Ranking four arrangements of C₃¹⁶⁺ at R = 1 bohr

Two electrons move in the continuum around fixed charges Z = 6, 6 and 6. In atomic units Ĥ is the sum of h = −∇²/2 − ΣZ/r for each electron and the Coulomb energies among the electrons and among the centres. With R = 1, the shapes are:
(a) C(1), C(2) and C(3) lie on a line in that order, with spacing R (D∞h)
(b) C(1) and C(3) are each a distance R from C(2), at an angle of 90° (C2v, in the yz plane)
(c) C(1) and C(3) are each a distance R from C(2), at an angle of 120° (C2v, in the yz plane)
(d) C(1), C(2) and C(3) form an equilateral triangle of side R (D3h)
How are their lowest singlets and triplets ordered?

Bounds are rounded outwards (lower ones down, upper ones up). Widths come from the printed bounds.

Each shape's own Coulomb energy, and certified bounds on its lowest one-electron levels, are:

shape | centres' energy | lower bounds on the levels of h
(a) | 2·36/1 + 36/2 = 90 | 1σg −30.085, 1σu −27.129, 2σg −26.996
(b) | 2·36/1 + 36/1.4142 ≈ 97.456 | 1a₁ −30.375, 1b₂ −28.364, 2a₁ −28.290
(c) | 2·36/1 + 36/1.732 ≈ 92.785 | 1a₁ −30.149, 1b₂ −27.597, 2a₁ −27.466
(d) | 3·36/1 = 108 | 1a₁′ −31.022, 1e′ −29.723, 2a₁′ −18.157

The electrons' repulsion is positive, so filling those levels gives a lower bound, called bare. Bazley's bound restores part of the repulsion, by the Cauchy–Schwarz inequality 1/r₁₂ ≥ (Q r₁₂ Q)⁻¹ on a set Q of orbital pairs. Correlated Gaussians give the upper bound. If that lies below Bazley's bound ρ on the next level of the same symmetry (or a later one, if several are treated together), their residual, weighted by the inverse kinetic energy, gives a third lower bound (Temple and Lehmann). The lowest singlet has no node and so is totally symmetric, while for other spins the lower bounds are taken over every symmetry and Gaussians are tried in the likeliest. The leading configurations' weights are uncertified. Energies below include the centres' own, unrounded. Each enclosure's width is divided by the difference between the table's highest and lowest upper bounds, and braces group overlapping enclosures.

singlet | lowest found | bare | Bazley | best enclosure | width
(a) | ¹Σg⁺ (1σg)² 76% | 29.830 | 32.747 | [33.00321, 33.00424] | 0.0071%
(b) | ¹A₁ (1a₁)² 59% | 36.705 | 39.055 | [39.33165, 39.33394] | 0.016%
(c) | ¹A₁ (1a₁)² 68% | 32.486 | 35.213 | [35.41275, 35.41471] | 0.014%
(d) | ¹A₁′ (1a₁′)² 91% | 45.956 | 47.450 | [47.502571, 47.502926] | 0.0024%

So (a) < (c) < (b) < (d), with (a) the lowest of these by at least 2.40851. Of 6 comparisons with the upper bounds, the bare bounds settle 5, Bazley's 6 and the best 6. Without the centres' energy the order is (d) < (b) < (c) < (a).

triplet | lowest found | bare | Bazley | best enclosure | width
(a) | ³Σu⁺ 1σg 1σu over 99% | 32.786 | 33.787 | [33.825819, 33.826110] | 0.0020%
(b) | ³B₂ 1a₁ 1b₂ over 99% | 38.716 | 39.725 | [39.904339, 39.905149] | 0.0056%
(c) | ³B₂ 1a₁ 1b₂ over 99% | 35.038 | 36.043 | [36.087979, 36.088421] | 0.0030%
(d) | ³E′ 1a₁′ 1e′ over 99% | 47.255 | 48.318 | [48.3404897, 48.3405421] | 0.00036%

So (a) < (c) < (b) < (d), with (a) the lowest of these by at least 2.261869. Of 6 comparisons with the upper bounds, the bare bounds settle 6, Bazley's 6 and the best 6. Without the centres' energy the order is (d) < (b) < (c) < (a).